Extinction rate of a population with one-way infection and triplet annihilation

Each site of an infinite chain is empty (0) or holds a particle (1). Strings of adjacent sites change as follows:
1 → 0 at rate 1
10 → 11 at rate 0.5
111 → 000 at rate 1
Bound the gap α above the empty state: the supremum of the rates at which the mean particle number decays exponentially from every finite start.

Bounds are rounded outwards (lower ones down, upper ones up). Percentages come from the printed bounds.

Let [w] count the occurrences of a pattern w, with * for any site, and let a prime denote the expected rate of change. Empty sites can be eliminated, as in [10] = [1] − [11]. Then
[1]′ = −0.5[1] − 0.5[11] − 3[111]
[11]′ = 0.5[1] − 2.5[11] + 0.5[1*1] − 2.5[111] − 2[1111]
[1*1]′ = 0.5[11] − 2[1*1] − 1.5[111] + 0.5[1**1] − 0.5[11*1] − 2[1111] − [1*111] − [111*1]
[111]′ = 0.5[11] + 0.5[1*1] − 5[111] + 0.5[1*11] − 2.5[1111] − 2[11111]

Lower bounds. These equations need not close. It is enough to find a combination F, at least a multiple of the particle number, with F′ ≤ −γF in every finite configuration; then α ≥ γ.
- F = [1] has F′ = −0.5[1] − 0.5[11] − 3[111]. On the configurations 1, 11, 101, 111, 1001, 1011, 1101, 1111, −F′/F is 0.50, 0.75, 0.50, 1.83, 0.50, 0.67, 0.67, 2.38. In general −F′ − 0.5F = 0.5[11] + 3[111] ≥ 0, so α ≥ 0.5.
- F = 15[1] − 4[11] = 11[1] + 4[01] has F′ = −9.5[1] + 2.5[11] − 2[1*1] − 35[111] + 8[1111]. On the configurations 1, 11, 101, 111, 1001, 1011, 1101, 1111, −F′/F is 0.63, 0.63, 0.70, 1.64, 0.63, 0.68, 0.68, 2.01. In general −F′ − 0.63F = 0.05[1] + 0.02[11] + 2[101] + 29[111] + 8[0111] ≥ 0, so α ≥ 0.63.
- F = 15[1] − 5[11] − 2[1*1] − [111] = 7[1] + 6[01] + 2[001] + 3[011] has F′ = −10[1] + 3.5[11] + [1*1] − 24.5[111] − [1**1] − 0.5[1*11] + [11*1] + 16.5[1111] + 2[1*111] + 2[111*1] + 2[11111]. On the configurations 1, 11, 101, 111, 1001, 1011, 1101, 1111, −F′/F is 0.67, 0.66, 0.68, 1.45, 0.70, 0.71, 0.67, 1.55. In general −F′ − 0.66F = 0.42[101] + 3.38[111] + 0.1[0010] + 18[0111] + [1001] + 1.4[1011] + 2[00111] + 6[01111] + 2[11100] ≥ 0, so α ≥ 0.66.

Upper bounds. Ending the process once its particles span more than 3 sites only speeds the decay. The shapes 1, 11, 101, 111 then have the generator G = [[−1.5,0.5,0,0], [2,−2.5,0,0.5], [2,0,−3,0.5], [0,2,1,−4.5]]. The vector f = (15, 22, 17, 16) has −Gf = (11.5, 17, 13, 11) ≤ 0.773f, so α ≤ 0.773. Widths 2, 4, 6, 9, 12 with f optimized give 0.882, 0.736, 0.72469, 0.723730, 0.723707 (the last in 4 s).

An F with F′ ≥ −γF likewise gives α ≤ γ. Linear programs over the patterns up to each length, verified in integers, give:
length | α ≥ | α ≤ | seconds
1 | 0.500 | 4.00 | 0.2
2 | 0.633 | 1.22 | 0.2
3 | 0.668 | 0.883 | 0.2
4 | 0.7202 | 0.754 | 0.3
5 | 0.72342 | 0.7318 | 0.4
6 | 0.723670 | 0.7258 | 0.7
8 | 0.723700 | 0.72387 | 16

So 0.723700 ≤ α ≤ 0.723707, a width of under 0.001% of the upper bound. Counts of single sites reach 69% of the upper bound.